Moment bounds for a ligand-centred triangle of ions of spin 1, 1/2 and 1/2, with a hole

The cluster has six orbitals and seven electrons, with model parameters in eV:
- ion A: orbitals d₁ and d₂ at ε = −3; U = 3, J = 0.5
- ions B and C: orbital d₁ at ε = −1; U = 3
- ligand L: orbitals x and y at ε = 0; no interaction
Each atom has Σ εᵢnᵢ + U Σ nᵢ↑nᵢ↓, plus Kanamori's (U − 5J/2)nᵢnⱼ − 2J Sᵢ·Sⱼ + J(c†ᵢ↑c†ᵢ↓cⱼ↓cⱼ↑ + h.c.) for each pair of its orbitals. The hopping −t Σσ (c†ᵢσ cⱼσ + h.c.) has t = 0.6 for A(d₁)–L(x); t = −0.3 for B(d₁)–L(x) and C(d₁)–L(x); t = 0.52 for B(d₁)–L(y); t = −0.52 for C(d₁)–L(y).

E(S) is this finite model's lowest energy with total spin S, measured from −6.5 eV, the rounded minimum without hopping. Do high-degree operators on single atoms or bilinears between atoms give the better lower bound?

Bounds are rounded outwards (lower ones down, upper ones up). Gaps and percentages come from the printed numbers, and those marked ≤ are rounded up.

Writing n(s) for n electrons with spin s, the interacting atoms have these lowest energies at and near their fillings:
- A: 1(1/2) at −3; 2(0) at −3.5; 2(1) at −4.5; 3(1/2) at −2.5
- B and C: 0(0) at 0; 1(1/2) at −1; 2(0) at 1

Without hopping, a lowest state has 2(1) on A, 1(1/2) on B, 1(1/2) on C and 3(1/2) on L, at −4.5 − 1 − 1. With it, numerical eigenvectors give E(1/2) ≤ −1.1993, E(3/2) ≤ −1.0843 and E(5/2) ≤ −0.2412. For certified lower bounds we minimize ⟨H⟩ over symmetric moments that make ⟨X†Y⟩ positive semidefinite for X and Y in one list for the whole cluster, in a state annihilated by Σnᵢ − 7, by the total Sᶻ − S and S⁺, and by operators that lead to an impossible sector. The list always has 1, c, c† and the bilinears within each atom.

One route adds the bilinears between atoms, which gives the D, Q and G conditions. The other makes each interacting atom's density matrix positive, and adds the spin-½ parts of its cubic operators c†cc and quintic ones c†c†ccc, with adjoints, in which just one orbital, a hopping one, appears an odd number of times. For example, with A's orbitals numbered in order, the commutator of c₁↑ with that atom's energy is −3c₁↑ + 3n₁↓c₁↑ + 1.5n₂↑c₁↑ + 2n₂↓c₁↑ − 0.5S⁻₂c₁↓ + 0.5c†₁↓c₂↓c₂↑. Spin dressing adds Sᶻc↑ + S⁻c↓, with an ion's spin and another atom's hopping electron.

constraints | moments for each S | seconds | E(1/2) ≥ | E(3/2) ≥ | E(5/2) ≥ | gap/|E(1/2)|
atomic density matrices | 169, 169, 169 | 0.5 | −2.452 | −2.011 | −0.2413 | 104%
those + cubic | 235, 235, 235 | 0.6 | −1.502 | −1.243 | −0.2413 | 25%
those + cubic + quintic | 283, 283, 283 | 0.8 | −1.497 | −1.242 | −0.2413 | 25%
DQG | 578, 578, 578 | 2.4 | −1.2177 | −1.0844 | −0.2413 | 1.5%
DQG + atomic density matrices | 583, 583, 583 | 3.6 | −1.2177 | −1.0844 | −0.2413 | 1.5%
both routes | 649, 649, 649 | 6.5 | −1.2154 | −1.0844 | −0.2413 | 1.3%
both + spin dressing | 945, 945, 945 | 14 | −1.2063 | −1.0844 | −0.2413 | 0.58%

For the doublet, which hopping takes down to −1.20 eV, the atomic route leaves 16 times the gap that DQG does. The trial states put the quartet 115 meV above the doublet, and the table proves at least 114.9 meV. These are some uncertified optimal moments for S = 1/2, each rounded on its own, where a hop is Σσ (c†c + h.c.).

mean of | first row | with cubic | DQG | last row | trial state, symmetrized
electrons in A(d₁) | 1.000 | 1.079 | 1.052 | 1.054 | 1.054
electrons in A(d₂) | 1.000 | 1.000 | 1.000 | 1.000 | 1.000
electrons in B(d₁) | 1.000 | 1.019 | 0.998 | 0.995 | 0.995
electrons in C(d₁) | 1.000 | 1.019 | 0.998 | 0.995 | 0.995
electrons in L(x) | 1.524 | 1.544 | 1.575 | 1.589 | 1.585
electrons in L(y) | 1.476 | 1.338 | 1.377 | 1.366 | 1.371
spin squared on A | 1.934 | 1.847 | 1.833 | 1.832 | 1.836
spin squared on B | 0.750 | 0.641 | 0.625 | 0.622 | 0.622
spin squared on C | 0.750 | 0.641 | 0.625 | 0.622 | 0.622
hop A(d₁)–L(x) | 1.338 | 1.020 | 0.891 | 0.866 | 0.862
hop B(d₁)–L(x) | −0.648 | −0.609 | −0.534 | −0.538 | −0.549
hop B(d₁)–L(y) | 1.244 | 1.140 | 1.048 | 1.056 | 1.048
hop C(d₁)–L(x) | −0.648 | −0.609 | −0.534 | −0.538 | −0.549
spin product of A and B | −0.394 | −0.374 | −0.364 | −0.387 | −0.371

Scaling every hopping changes the comparison as follows, leaving out S = 5/2 (within 1 meV throughout).

S | factor | E(S) ≤ | with cubic | gap | DQG | gap
1/2 | 0.25 | −0.1027 | −0.1480 | 44% | −0.1061 | 3.3%
1/2 | 0.5 | −0.3708 | −0.511 | 38% | −0.3801 | 2.5%
1/2 | 2 | −3.4881 | −3.853 | 10% | −3.5031 | 0.43%
1/2 | 4 | −8.9661 | −9.183 | 2.4% | −8.9725 | 0.071%
3/2 | 0.25 | −0.096426 | −0.1421 | 47% | −0.096427 | ≤0.01%
3/2 | 0.5 | −0.34523 | −0.457 | 32% | −0.34525 | ≤0.01%
3/2 | 2 | −2.95163 | −3.119 | 5.7% | −2.95165 | ≤0.01%
3/2 | 4 | −7.12235 | −7.257 | 1.9% | −7.12236 | ≤0.01%